Foreseeing from small pieces where a 2-RDM bound needs help: 10 electrons in 8 orbitals of formyl cyanide with its C2–C3 bond stretched to 2.35 Å

Formyl cyanide (C₂HNO, SMILES O=CC#N, with its heavy atoms numbered from the left), with its C2–C3 bond stretched from 1.45 to 2.35 Å. It lies in the xy plane. Bond lengths in Å: O–C2 1.20; C3–N 1.15. We keep 10 electrons in 8 localized RHF/6-31G orbitals, and freeze the other 18. Filled in the mean field: 1 = π(O–C2), 2 = sp(N), 3 = σ(C2–C3), 4 = π(C3–N), 5 = πz(C3–N). Empty: 6 = σ*(O–C2–C3), 7 = π*(C3–N), 8 = πz*(C3–N).

H = Σ h_pq E_pq + ½ Σ (pq|rs)(E_pq E_rs − δ_qr E_ps), where E_pq = a_p†a_q + b_p†b_q, and a and b annihilate up and down electrons. Our bounds are for this finite model, defined by these rounded integrals, with h_pq = h_qp, (pq|rs) = (qp|rs) = (rs|pq) and all others zero. Repulsion integrals under 10 were replaced by their mean field. All energies are in millihartree.
h11 = −2687, h22 = −3900, h33 = −3360, h44 = −3800, h55 = −3797, h66 = −2761, h77 = −3517, h88 = −3517, h12 = 14, h13 = −6, h14 = −2, h16 = 150, h23 = 76, h26 = 76, h34 = −1, h36 = 364, h47 = 186, h58 = 188, h67 = −1
(11|11) = 685, (11|22) = 122, (11|33) = 254, (11|44) = 151, (11|55) = 151, (11|66) = 418, (11|77) = 160, (11|88) = 159, (22|22) = 758, (22|33) = 231, (22|44) = 485, (22|55) = 483, (22|66) = 186, (22|77) = 495, (22|88) = 496, (33|33) = 517, (33|44) = 344, (33|55) = 345, (33|66) = 425, (33|77) = 388, (33|88) = 387, (44|44) = 519, (44|55) = 477, (44|66) = 253, (44|77) = 525, (44|88) = 486, (55|55) = 518, (55|66) = 254, (55|77) = 486, (55|88) = 524, (66|66) = 513, (66|77) = 281, (66|88) = 280, (77|77) = 556, (77|88) = 512, (88|88) = 556
(13|13) = 14, (16|16) = 100, (24|24) = 45, (25|25) = 44, (27|27) = 56, (28|28) = 56, (34|34) = 23, (35|35) = 24, (36|36) = 121, (37|37) = 40, (38|38) = 40, (45|45) = 21, (47|47) = 159, (48|48) = 16, (57|57) = 16, (58|58) = 159, (67|67) = 14, (68|68) = 14, (78|78) = 22
(11|16) = 136, (11|23) = 10, (11|26) = 22, (11|36) = 83, (11|47) = 25, (11|58) = 25, (22|13) = 10, (22|16) = −22, (22|23) = −13, (22|26) = −53, (22|36) = −48, (22|47) = −174, (22|58) = −174, (33|16) = −68, (33|26) = 14, (33|36) = −74, (33|47) = 104, (33|58) = 104, (44|13) = 19, (44|16) = −35, (44|23) = −15, (44|26) = −21, (44|36) = −90, (44|47) = −42, (44|58) = −37, (55|13) = 19, (55|16) = −35, (55|23) = −15, (55|26) = −21, (55|36) = −90, (55|47) = −36, (55|58) = −41, (66|13) = −26, (66|16) = −44, (66|26) = 25, (66|36) = 55, (66|47) = 63, (66|58) = 63, (77|13) = 22, (77|16) = −41, (77|23) = −16, (77|26) = −20, (77|36) = −108, (77|47) = −21, (77|58) = −20, (88|13) = 22, (88|16) = −41, (88|23) = −16, (88|26) = −20, (88|36) = −108, (88|47) = −21, (88|58) = −22
(13|16) = 22, (13|36) = −34, (16|47) = −12, (16|58) = −12, (23|36) = 11, (24|27) = −47, (25|28) = −47, (26|36) = 11, (26|47) = 20, (26|58) = 20, (27|37) = −13, (28|38) = −13, (34|37) = 30, (34|46) = −12, (34|67) = −17, (35|38) = 30, (35|56) = −12, (35|68) = −17, (36|47) = −38, (36|58) = −38, (37|46) = −16, (37|67) = −23, (38|56) = −16, (38|68) = −23, (45|78) = 19, (47|58) = 128, (48|57) = 16

We want to raise a lower bound on the energy E of the lowest singlet. In a large molecule, trying every condition would be too slow. Can small pieces of it, as in the method of increments, tell us which to add? The variational 2-RDM (two-electron reduced density matrix) lower bound, or bootstrap, is a semidefinite program. Its unknowns are the one- and two-body moments (expectation values), and it minimizes ⟨H⟩ under conditions that the true state meets. The moments that it finds, the minimizer, need not be those of any state. They can be taken real, and averaged over spin rotations and the changes of orbitals' signs that leave H unchanged. We start with the sum rules ⟨N⟩ = 10, ⟨E_pq N⟩ = 10⟨E_pq⟩ and ⟨S²⟩ = 0, and with ⟨O†O⟩ ≥ 0 for every O that removes two electrons (the P condition), adds two (Q) or moves one (G). At each step we try several further conditions, and keep the cheapest that gains at least three quarters as much as the best.

For orbital 1, say, α1 = a1†a1, β1 = b1†b1, α1′ = 1 − α1, n1 = E11, m1 = 2 − n1, S1 is its spin, and z1, s1 and d1 project on zero, single and double occupation. A configuration lists the number of electrons in each orbital. The upper bound comes from a truncated configuration-interaction (CI) trial state, here multireference CISD (up to two electrons moved from 22222000, 22211011 or 22022200), at −20385.896. Its main configurations, with their weights rounded down, are 22222000 89.2%, 22211011 2.2%, 22022200 1.8%, 22220002 1.6%, 22202020 1.6%, 02222200 0.53%. We build several such states with the help of full CI, which is affordable here, and pick one with a small error. Full CI also guides the search, by showing how much is left to gain. Numbers are computed in floating point unless they are called proved. Proved bounds are rounded outwards. Unproved energies and gains can be off by 1 in their last digit, as we round them so that they add up. Working uses the printed numbers, an expectation value given without working uses the unrounded moments, and a 0 may be a small number rounded.

We group each empty orbital with the filled one with which it has the largest exchange integral (pq|pq), which gives {1}, {2}, {3,6}, {4,7} and {5,8}. A piece is a few of these groups, with the other orbitals frozen at their mean-field occupations. P, Q and G are exact for two electrons or two holes, so the error starts with pairs of groups. We compare them with the lowest singlet of each such piece that has two to four empty orbitals.
piece | filled orbitals | largest integral that excites both | gap
{3,4,6,7} | σ(C2–C3) and π(C3–N) | (36|47) = −38 | 3.595
{3,5,6,8} | σ(C2–C3) and πz(C3–N) | (36|58) = −38 | 3.621
{4,5,7,8} | π(C3–N) and πz(C3–N) | (47|58) = 128 | 2.837
If these errors simply added, the whole bound's would be 10.053.

Step 1. P, Q and G give −20403.515, which leaves a gap of 17.619. We show a few of the moments, rounded, in units of 10⁻³. We mostly pick ones that differ a lot from the trial state's, or that a test below depends on.
moment | meaning | trial state | minimizer
d8 | πz*(C3–N) doubly occupied | 22 | 33
n6 | electrons in σ*(O–C2–C3) | 71 | 108
z3 | σ(C2–C3) empty | 22 | 34
m3n8 | holes in σ(C2–C3) times electrons in πz*(C3–N) | 12 | 58
S4·S8 | spin correlation of π(C3–N) and πz*(C3–N) | 5 | 9
E34E76 | electrons from π(C3–N) to σ(C2–C3) and from σ*(O–C2–C3) to π*(C3–N) | 48 | 65
E74E85 | electrons from π(C3–N) to π*(C3–N) and from πz(C3–N) to πz*(C3–N) | −287 | −335
Against the trial state, the minimizer changes the terms of H that move no electrons by +28.82. Among the others, it saves most on moving two electrons from π(C3–N) and πz(C3–N) to π*(C3–N) and πz*(C3–N) (−11.82), then an electron from σ(C2–C3) to σ*(O–C2–C3) (−5.29), then a pair from σ(C2–C3) to σ*(O–C2–C3) (−3.59).
With K = n6 + n7 + n8 electrons excited, ⟨K(K − 1)⟩/⟨K⟩ would be 1 for double excitations alone. It is 1.14 in the trial state and 1.85 in the minimizer, whose excitations come in larger bunches.

To find the numbered tests, we scan thousands of simple inequalities at the minimizer, and pick a few that it breaks, favouring short ones with a large estimated gain.

(1) The spin of π(C3–N) can couple to πz*(C3–N) only while that holds one electron, and S4·S8 is −¾ in a singlet and ¼ in a triplet. So S4·S8 ≤ ¼ s8.
⟨¼ s8 − S4·S8⟩ = ¼(22) − 9 = −3.5, which is impossible. The trial state gives 2.3.

Erdahl's T2 condition is ⟨O†O + OO†⟩ ≥ 0 for any sum O of products of a creator followed by two annihilators. The three-body terms cancel.
(2) This tests the amplitude for moving two electrons from π(C3–N) and σ*(O–C2–C3) to σ(C2–C3) and π*(C3–N) with the T2 operators u = b3†a3a6, v = b4†a3a7 and w = b5†a3a8, writing (u,v) for ⟨u†v + vu†⟩.
(u,u) = ⟨α3β3′α6 + α3′β3α6′⟩ = ⟨α3′ − α3′β3′ − α3′α6 + β3′α6⟩ = 39 − 34 − 38 + 35 = 2
(v,v) = ⟨α3β4′α7 + α3′β4α7′⟩ = ⟨α3′ − α3′β4′ − α3′α7 + β4′α7⟩ = 39 − 11 − 13 + 29 = 44
(w,w) = ⟨α3β5′α8 + α3′β5α8′⟩ = ⟨α3′ − α3′β5′ − α3′α8 + β5′α8⟩ = 39 − 12 − 13 + 29 = 43
(u,v) = ⟨−a7†b3†b4a6⟩ = −17
(u,w) = ⟨−a8†b3†b5a6⟩ = −17
(v,w) = ⟨−a8†b4†b5a7⟩ = 10
For O = 4u + v + w, (O,O) = 16(2) + 44 + 43 + 8(−17) + 8(−17) + 2(10) = −133, which is impossible. The trial state gives 27.8.

T1 is like T2, but for products of three annihilators. Braces limit O to some orbitals. Doublet or quartet limits O to that spin. We can ask that a few orbitals have a positive reduced density matrix, with only the electron numbers and spins that the other orbitals can complete. Its higher moments are new unknowns, shared with any other condition on those orbitals.
A condition's cost is its number of Lagrange multipliers: one for an equation or inequality, and r(r + 1)/2 for each spin block with r rows, which makes 6304 for P, Q and G. Its gain is the rise in the bound when we add it and solve again. Its gain in its piece is defined in the same way, for the piece made of its own orbitals, with the conditions kept so far that lie there.
condition | cost | gain in its piece | gain
T1 on {3,4,6,7} | 220 | 3.449 | 0.872
T1 on {3,5,6,8} | 220 | 3.474 | 0.893
quartet T2 on {3,4,6,7} | 300 | 3.449 | 1.702
quartet T2 on {3,5,6,8} | 300 | 3.474 | 1.707
quartet T2 on {4,5,7,8} | 300 | 0.804 | 1.052
density matrix of {4,5,7,8} | 902 | 2.837 | 2.658
We keep the density matrix of {4,5,7,8}, and the gap falls to 14.961.

Step 2.
moment | meaning | trial state | minimizer
z3 | σ(C2–C3) empty | 22 | 33
n6n7 | electrons in σ*(O–C2–C3) times electrons in π*(C3–N) | 11 | 55
n6n8 | electrons in σ*(O–C2–C3) times electrons in πz*(C3–N) | 11 | 54
E34E76 | electrons from π(C3–N) to σ(C2–C3) and from σ*(O–C2–C3) to π*(C3–N) | 48 | 62
E74E85 | electrons from π(C3–N) to π*(C3–N) and from πz(C3–N) to πz*(C3–N) | −287 | −316
⟨K(K − 1)⟩/⟨K⟩ is 1.76, against 1.14 in the trial state.

The negative eigenvalues of the whole T1 matrix, over spin orbitals, add up to −234 in those units, with most weight on products of the orbitals 278 (9%), 366 (7%), 378 (6%) and 368 (6%). Those of T2 add up to −1590, led by 3†36 (3%), 3†26 (3%), 6†36 (2%) and 4†36 (2%).

(3) This tests the amplitude for moving two electrons from π(C3–N) and σ*(O–C2–C3) to σ(C2–C3) and π*(C3–N) with the T2 operators u = b3†a3a6, v = b2†a2a6 and w = b4†a3a7.
(u,u) = ⟨α3β3′α6 + α3′β3α6′⟩ = ⟨α3′ − α3′β3′ − α3′α6 + β3′α6⟩ = 36 − 33 − 34 + 32 = 1
(v,v) = ⟨α2β2′α6 + α2′β2α6′⟩ = ⟨α2′ − α2′β2′ − α2′α6 + β2′α6⟩ = 11 − 9 − 9 + 8 = 1
(w,w) = ⟨α3β4′α7 + α3′β4α7′⟩ = ⟨α3′ − α3′β4′ − α3′α7 + β4′α7⟩ = 36 − 8 − 11 + 25 = 42
(u,v) = ⟨−a2†b3†b2a3⟩ = 0
(u,w) = ⟨−a7†b3†b4a6⟩ = −16
(v,w) = 0
For O = 3u + v + w, (O,O) = 9(1) + 1 + 42 + 6(0) + 6(−16) + 2(0) = −44, which is impossible. The trial state gives 30.

T2′ extends T2 by letting each of its two squares add its own single annihilators, on any of the same orbitals, to O.
condition | cost | gain in its piece | gain
T1 on {3,4,6,7} | 220 | 3.449 | 0.279
T1 on {3,5,6,8} | 220 | 3.474 | 0.302
T1 on {4,5,7,8} | 220 | 0.000 | 0.000
quartet T2 on {3,5,6,8} | 300 | 3.474 | 1.082
T1 on {2,3,5,6,8} | 875 | 3.911 | 1.038
density matrix of {3,5,6,8} | 902 | 3.621 | 1.990
quartet T2 on {2,3,5,6,8} | 1275 | 4.022 | 2.690
T2′ on {3,4,6,7} | 2928 | 3.584 | 1.602
T2′ on {4,5,7,8} | 2928 | 0.000 | 0.000
We keep quartet T2 on {2,3,5,6,8}, and the gap falls to 12.271.

Step 3. The unit is now 10⁻⁴.
moment | meaning | trial state | minimizer
d7 | π*(C3–N) doubly occupied | 217 | 281
m3n7 | holes in σ(C2–C3) times electrons in π*(C3–N) | 122 | 496
n6n7 | electrons in σ*(O–C2–C3) times electrons in π*(C3–N) | 111 | 518
E34E76 | electrons from π(C3–N) to σ(C2–C3) and from σ*(O–C2–C3) to π*(C3–N) | 477 | 722
E74E85 | electrons from π(C3–N) to π*(C3–N) and from πz(C3–N) to πz*(C3–N) | −2866 | −3076
⟨K(K − 1)⟩/⟨K⟩ is 1.57, against 1.14 in the trial state.

(4) This tests the amplitude for moving two electrons from π(C3–N) and σ*(O–C2–C3) to σ(C2–C3) and π*(C3–N) with the T2 operators u = b7†a4a7, v = b6†a3a7 and w = b8†a4a8.
(u,u) = ⟨α4α7β7′ + α4′α7′β7⟩ = ⟨α7 − α4′α7 + α4′β7 − α7β7⟩ = 454 − 374 + 260 − 281 = 59
(v,v) = ⟨α3β6′α7 + α3′β6α7′⟩ = ⟨α7 + α3′β6 − α3′α7 − β6α7⟩ = 454 + 314 − 111 − 162 = 495
(w,w) = ⟨α4α8β8′ + α4′α8′β8⟩ = ⟨α8 − α4′α8 + α4′β8 − α8β8⟩ = 431 − 60 + 108 − 265 = 214
(u,v) = ⟨−a3†b7†b6a4⟩ = −187
(u,w) = ⟨−a7†b8†b7a8⟩ = −79
(v,w) = 0
For O = 3u + v + w, (O,O) = 9(59) + 495 + 214 + 6(−187) + 6(−79) + 2(0) = −356, which is impossible. The trial state gives 139.

From here on, if no candidate gains much, we also try T2′ on one or two pieces of three groups, which we pick by an estimate on the whole molecule.
condition | cost | gain in its piece | gain
quartet T2 on {3,5,6,8} | 300 | 3.474 | 0.000
T1 on {1,3,4,6,7} | 875 | 3.663 | 1.007
T1 on {2,3,4,6,7} | 875 | 3.873 | 0.878
density matrix of {3,5,6,8} | 902 | 3.621 | 0.520
T2′ on {3,4,6,7} | 2928 | 3.584 | 1.665
T2′ on {4,5,7,8} | 2928 | 0.000 | 0.000
The last addition has cut the gain of quartet T2 on {3,5,6,8} from 1.082 to 0.000. We keep T2′ on {3,4,6,7}, and the gap falls to 10.606.

Step 4.
moment | meaning | trial state | minimizer
n6 | electrons in σ*(O–C2–C3) | 712 | 877
n6n7 | electrons in σ*(O–C2–C3) times electrons in π*(C3–N) | 111 | 394
n6n8 | electrons in σ*(O–C2–C3) times electrons in πz*(C3–N) | 111 | 376
E85² | a pair from πz(C3–N) to πz*(C3–N) | −2641 | −2836
E84E75 | electrons from π(C3–N) to πz*(C3–N) and from πz(C3–N) to π*(C3–N) | 443 | 283
Against the trial state, the minimizer changes the terms of H that move no electrons by +18.90. Among the others, it saves most on moving two electrons from π(C3–N) and πz(C3–N) to π*(C3–N) and πz*(C3–N) (−4.21), then a pair from πz(C3–N) to πz*(C3–N) (−3.10), then a pair from π(C3–N) to π*(C3–N) (−2.82).
⟨K(K − 1)⟩/⟨K⟩ is 1.50, against 1.14 in the trial state.

The negative eigenvalues of T1 add up to −891, led by 278 (18%), 366 (10%), 368 (5%) and 588 (5%). Those of T2 add up to −7100, led by 3†36 (2%), 4†28 (2%), 5†27 (2%) and 8†58 (2%).

condition | cost | gain in its piece | gain
T1 on {1,3,4,6,7} | 875 | 0.103 | 0.281
quartet T2 on {2,4,5,7,8} | 1275 | 0.000 | 0.000
T2′ on {3,5,6,8} | 2928 | 3.610 | 0.614
quartet T2 on {3,4,5,6,7,8} | 4095 | 2.571 | 1.051
T2′ on {2,3,5,6,8} | 10455 | 0.378 | 1.321
T2′ on {3,4,5,6,7,8} | 30201 | 4.743 | 2.833
We keep T2′ on {3,4,5,6,7,8}, and the gap falls to 7.773.

Step 5.
moment | meaning | trial state | minimizer
n6 | electrons in σ*(O–C2–C3) | 712 | 878
m2n7 | holes in sp(N) times electrons in π*(C3–N) | 80 | 194
m2n8 | holes in sp(N) times electrons in πz*(C3–N) | 80 | 157
n6n7 | electrons in σ*(O–C2–C3) times electrons in π*(C3–N) | 111 | 300
E74E85 | electrons from π(C3–N) to π*(C3–N) and from πz(C3–N) to πz*(C3–N) | −2866 | −3000
⟨K(K − 1)⟩/⟨K⟩ is 1.31, against 1.14 in the trial state.

(5) This tests the amplitude for moving two electrons from π(C3–N) and πz(C3–N) to π*(C3–N) and πz*(C3–N) with the T1 operators u = b2a7a8, v = b3a7a8 and w = b2a4a5.
(u,u) = ⟨β2α7α8 + β2′α7′α8′⟩ = ⟨β2′ − β2′α7 − β2′α8 + α7α8⟩ = 81 − 48 − 40 + 44 = 37
(v,v) = ⟨β3α7α8 + β3′α7′α8′⟩ = ⟨β3′ − β3′α7 − β3′α8 + α7α8⟩ = 341 − 59 − 56 + 44 = 270
(w,w) = ⟨β2α4α5 + β2′α4′α5′⟩ = ⟨1 − β2′ − α4′ − α5′ + β2′α4′ + β2′α5′ + α4′α5′⟩ = 10000 − 81 − 384 − 382 + 20 + 12 + 39 = 9224
(u,v) = ⟨−b3†b2 + b3†b2α7 + b3†b2α8⟩ = −(−14) + 19 + 27 = 60
(u,w) = ⟨a7†a8†a5a4⟩ = −585
(v,w) = 0
For O = 15u − 3v + w, (O,O) = 225(37) + 9(270) + 9224 − 90(60) + 30(−585) − 6(0) = −2971, which is impossible. The trial state gives 6335.

condition | cost | gain in its piece | gain
T1 on {3,5,6,8} | 220 | 3.474 | 0.000
T1 on {4,5,7,8} | 220 | 0.000 | 0.000
T1 on {2,3,4,6,7} | 875 | 0.395 | 0.074
T1 on {2,4,5,7,8} | 875 | 0.100 | 0.003
density matrix of {3,4,6,7} | 902 | 0.011 | 0.001
quartet T2 on {3,4,5,6,7,8} | 4095 | 0.000 | 0.000
T2′ on {1,3,4,6,7} | 10455 | 0.382 | 0.223
T2′ on {2,3,4,6,7} | 10455 | 0.710 | 0.562
T2′ on {2,3,5,6,8} | 10455 | 0.378 | 0.275
We keep T2′ on {2,3,4,6,7}, and the gap falls to 7.211.

At two of the five steps, a condition with the largest gain in its piece also gained most in the whole. These five additions cost 45761. Leaving out each addition in turn would lose 0.081, 0.298, 0.000, 2.451 and 0.562. So T2′ on {3,4,6,7} could now be dropped. For comparison, P, Q and G would leave 8.635 with all of T1 at a cost of 15792, or 3.047 with all of T2′ at a cost of 164856.

For the conditions that we kept, the Lagrange multipliers write H as a constant plus terms with nonnegative expectation values (a sum-of-squares certificate, too long to print). Rounding them and the trial state, checking in exact arithmetic and rounding the result outwards proves −20393.108 ≤ E ≤ −20385.895.
Evaluating the certificate in the trial state shows where the remaining gap is, rounded so as to add up: 0.740 in P, 0.922 in Q, 2.380 in G, 0.377 in the density matrix of {4,5,7,8}, 0.314 in quartet T2 on {2,3,5,6,8}, 1.967 in T2′ on {3,4,5,6,7,8} and 0.511 in T2′ on {2,3,4,6,7}. The other condition has under 0.001. Full CI gives −20387.577, so 1.681 of the gap is the trial state's own error.